Stability against breakup of charges (+5, −1, −1, −1, −2) of masses (∞, 1, 1, 1, 1) in a plane

Five point charges move in a continuous plane, with H = Σ pᵢ²/2mᵢ + Σᵢ<ⱼ qᵢqⱼ/rᵢⱼ and ħ = 1. Particles 1 to 5 have charges +5, −1, −1, −1, −2 and masses ∞, 1, 1, 1, 1. E is the bottom of the spectrum. No exclusion principle is imposed, as if identical particles were bosons or all had different internal states. Labels such as 12 name groups of particles. Is there a bound state, and by how much?

All bounds are rounded outwards (lower ones down, upper ones up). Percentages come from the printed numbers and, except the first trial function's, are rounded down.

By the HVZ theorem the continuum starts at the lowest breakup into two fragments. A trial energy proves binding only against lower bounds on those. A fragment with no attraction counts as 0, and a pair with attraction −g/r and ν = 1/mᵢ + 1/mⱼ has −2g²/ν. Triples are bounded below by a verified local energy (Barta) or by their pairs, and quadruples by a splitting into triples. Upper bounds come from Gaussians or from their own breakups. Rounded outwards:
12, 13, 14: g = 5, ν = 1, energy −50
15: g = 10, ν = 1, energy −200
123, 124, 134: [−89.028, −88.843], at least 77% below its pair 12
125, 135, 145: [−223.204, −222.605], at least 11% below its pair 15
1234: [−118.559, −117.762]
1235, 1245, 1345: [−239.212, −237.466]

The breakups, up to symmetry, are:
fragments | their charges | energy
1235 + 4 | +1, −1 | [−239.212, −237.466]
125 + 34 | +2, −2 | [−223.204, −222.605]
234 + 15 | −3, +3 | −200
1234 + 5 | +2, −2 | [−118.559, −117.762]
123 + 45 | +3, −3 | [−89.028, −88.843]
235 + 14 | −4, +4 | −50
2345 + 1 | −5, +5 | 0
The lowest is 1235 + 4. If the lowest breakup has oppositely charged fragments, their 1/r tail binds them. Here every breakup is of that type. So the system is bound whatever a trial function gives.

A first trial function is exp(−Σ aᵢⱼrᵢⱼ²), with a₁₂ = a₁₃ = a₁₄ = 9.5, a₁₅ = 150 and the rest zero. Its kinetic energy is Σaν ≈ (3 × 9.5 × 1 + 150 × 1) ≈ 178.5. Each ⟨1/r⟩ is √(2π/Ω), where Ω is the pair's resistance in a network of conductances aᵢⱼ: Ω₁₂ = Ω₁₃ = Ω₁₄ = 0.1053, Ω₁₅ = 0.006667, Ω₂₃ = Ω₂₄ = Ω₃₄ = 0.2105, Ω₂₅ = Ω₃₅ = Ω₄₅ = 0.1119. The potential energy is −15 × 7.725 − 10 × 30.70 + 3 × 5.463 + 6 × 7.493 ≈ −361.5. The total, about −183.0, is 23% short of −239.212.

Sums of such Gaussians, symmetrized and with every aᵢⱼ locally optimized as a random search adds terms, under a growing cap on their widths, give in ball arithmetic the upper bounds U. Margins are relative, and rounded down.
Gaussians | U | margin below −239.212 | below −237.466 (no proof) | seconds
1 | −191.3 | −20.1% | −19.5% | 0.04
4 | −238.9 | −0.131% | 0.603% | 0.2
12 | −244.8 | 2.33% | 3.08% | 1.3
35 | −245.805 | 2.75% | 3.51% | 3.5
100 | −245.938 | 2.81% | 3.56% | 11
300 | −245.952 | 2.81% | 3.57% | 48

U first passes −239.212 with 12 Gaussians. The system is bound, by at least 6.74. A separate splitting of H into triples gives E ≥ −250.05, so the binding energy is at most 12.6.

In the last trial state (⟨1/r⟩ is rounded so as to raise the energy, and ⟨r⟩ is uncertified):
pairs | qᵢqⱼ | ⟨1/r⟩ | ⟨r⟩ | ⟨r⟩ of the pair alone
12, 13, 14 | −5 | 12.302 | 0.185 | 0.100
15 | −10 | 38.505 | 0.0529 | 0.0500
23, 24, 34 | +1 | 6.2565 | 0.285 | –
25, 35, 45 | +2 | 9.8191 | 0.198 | –